3-state Potts model on the triangular bilayer, with J₁, J₁′ and J₃

The infinite triangular bilayer consists of the integer points (x, y, z) with z = 0 or 1, with metric R² = x² + xy + y² + z². Each site has one of 3 colours s, and H = Σ J δ(sᵢ, sⱼ), counting each pair once, with couplings labelled by symmetry class.

class | R² | example | pairs per site
1 | 1 | (0,0,0) to (1,0,0), Δz = 0 | 3
1′ | 1 | (0,0,0) to (0,0,1), Δz = ±1 | 1/2
3 | 3 | (0,0,0) to (1,1,0) | 3

Bound the ground-state energy per site, E₀, for (J₁, J₁′, J₃) = (−4, 4, 3), (4, 2, 1), (2, −1, 1) and (−3, −3, 2).

With spatial averages P = ⟨δ(sᵢ, sⱼ)⟩, the energy per site is E = 3J₁P₁ + (1/2)J₁′P₁′ + 3J₃P₃. An inequality that holds in every state of a small cluster can be averaged over all the cluster's symmetry images. That makes it a linear constraint on these moments in any configuration, periodic or not. Below, a, b, c, … are the values on a cluster's sites, in order, and brackets give the classes of their pairs. Each step adds a constraint that the last optimum violates, and minimizes E again. The steps were picked from a wider search, with the final certificate known.

For (−4, 4, 3), E = −12P₁ + 2P₁′ + 9P₃. Term by term, E ≥ −12 at the moments (P₁, P₁′, P₃) = (1, 0, 0).
On the triangle a (0,0,0), b (1,0,0), c (1,1,0) [ab, bc in class 1; ac in 3], weights 1, −1, 1 give ⟨Σ N²⟩ = 3 − 4P₁ + 2P₃ ≥ 1, or L₁ = 1 − 2P₁ + P₃ ≥ 0. Here N is the total weight of the sites of one colour, and 3 integers with a given sum have the least Σ N² when as equal as possible. It was −1 at the last optimum; now linear programming gives E ≥ −6 at (1/2, 0, 0).
On the centred triangle a (1,−1,0), b (−1,0,0), c (0,0,0), d (0,1,0) [ac, bc, cd in 1; ab, ad, bd in 3], weights 1, 1, −1, 1 give ⟨Σ N²⟩ = 4 − 6P₁ + 6P₃ ≥ 1+1, or L₂ = 1 − 3P₁ + 3P₃ ≥ 0. It was −1/2; now E ≥ −5 at (2/3, 0, 1/3).
The certificate is E + 5 = 3L₁ + 2L₂ + 2P₁′, in which no term is negative. From above, a search of periodic cells suggests colour 1 at (0,0,0), (0,1,0); colour 2 at (0,2,1), (0,3,1); otherwise colour 3, with periods (1,0,0), (−2,4,0) (8-site cell). Per cell 16 of 24, 0 of 4 and 8 of 24 pairs are alike, which matches the optimum, so E₀ = −5.
Relative to the ordering energy (a uniformly random configuration’s energy minus this one’s), −1/3 + 5 = 14/3, the gap went 150%, 21%, 0, and dropping one constraint reopens it to 21% (L₁) or 21% (L₂). For general couplings the multipliers are −3J₁ − 3J₃ on L₁, J₁ + 2J₃ on L₂ and J₁′/2 on P₁′. Varying J₁′ alone, the proof holds for J₁′ ≥ 0. Below 0 the structure is beaten by colour 1 where y ≡ 0, 1 mod 4; otherwise colour 2 (8-site cell), with moments (2/3, 1, 1/3).

For (4, 2, 1), E = 12P₁ + P₁′ + 3P₃. With L₁ and L₂, E ≥ 0 at (0, 0, 0).
On the rhombus a (0,0,0), b (1,0,0), c (0,1,0), d (1,1,0) [ab, ac, bc, bd, cd in 1; ad in 3], unit weights give ⟨Σ N²⟩ = 4 + 10P₁ + 2P₃ ≥ 4+1+1, or L₃ = −1 + 5P₁ + P₃ ≥ 0. It was −1; now E ≥ 12/5 at (1/5, 0, 0).
On the sites of L₂, unit weights give ⟨Σ N²⟩ = 4 + 6P₁ + 6P₃ ≥ 4+1+1, or L₄ = −1 + 3P₁ + 3P₃ ≥ 0. It was −2/5; now E ≥ 5/2 at (1/6, 0, 1/6).
The certificate is E − 5/2 = (9/4)L₃ + (1/4)L₄ + P₁′. Take colour 1 at (0,0,0), (1,1,1); colour 2 at (0,1,0), (1,0,1); otherwise colour 3, with periods (2,0,0), (0,2,0) (8-site cell). Per cell 4 of 24, 0 of 4 and 4 of 24 pairs are alike, which matches the optimum, so E₀ = 5/2.
Relative to the ordering energy, 16/3 − 5/2 = 17/6, the gap went 88%, 3.5%, 0, and dropping one constraint reopens it to 53% (L₃) or 3.5% (L₄). In this structure (0,0,1) and (1,0,0) and their periodic copies can each change at no cost, and no two share a term, so the residual entropy is at least (1/4) ln 2 per site.

For (2, −1, 1), E = 6P₁ − (1/2)P₁′ + 3P₃. With L₁ to L₄, E ≥ 1 at (1/6, 1, 1/6).
The certificate is E − 1 = (3/4)L₃ + (3/4)L₄ + (1/2)(1 − P₁′). Take colour 1 at (0,0,0), (0,0,1); colour 2 at (1,0,0), (1,0,1); otherwise colour 3, with periods (2,0,0), (0,2,0) (8-site cell). Per cell 4 of 24, 4 of 4 and 4 of 24 pairs are alike, which matches the optimum, so E₀ = 1.
Relative to the ordering energy, 17/6 − 1 = 11/6, dropping one constraint reopens the gap to 27% (L₃) or 16% (L₄). The simpler choice of colour 1 where x − y ≡ 0 mod 3; colour 2 for 2; otherwise colour 3 (6-site cell) has moments (0, 1, 1), so the certificate's nonzero term is L₄ = 2, and it lies (3/4)·2 = 3/2 above the lower bound.

For (−3, −3, 2), E = −9P₁ − (3/2)P₁′ + 6P₃. With L₁ to L₄, E ≥ −11/2 at (2/3, 1, 1/3).
The certificate is E + 11/2 = 3L₁ + L₂ + (3/2)(1 − P₁′). Take colour 1 where y ≡ 0, 1 mod 4; otherwise colour 2 (8-site cell). Per cell 16 of 24, 4 of 4 and 8 of 24 pairs are alike, which matches the optimum, so E₀ = −11/2.
Relative to the ordering energy, −3/2 + 11/2 = 4, dropping one constraint reopens the gap to 25% (L₁) or 13% (L₂). As P₃ = 1/3 − L₁ + (2/3)L₂, any configuration within ε of E₀ has 1/3 − (1/3)ε ≤ P₃ ≤ 1/3 + (2/3)ε.

The searches whose results were kept took 0.2 s.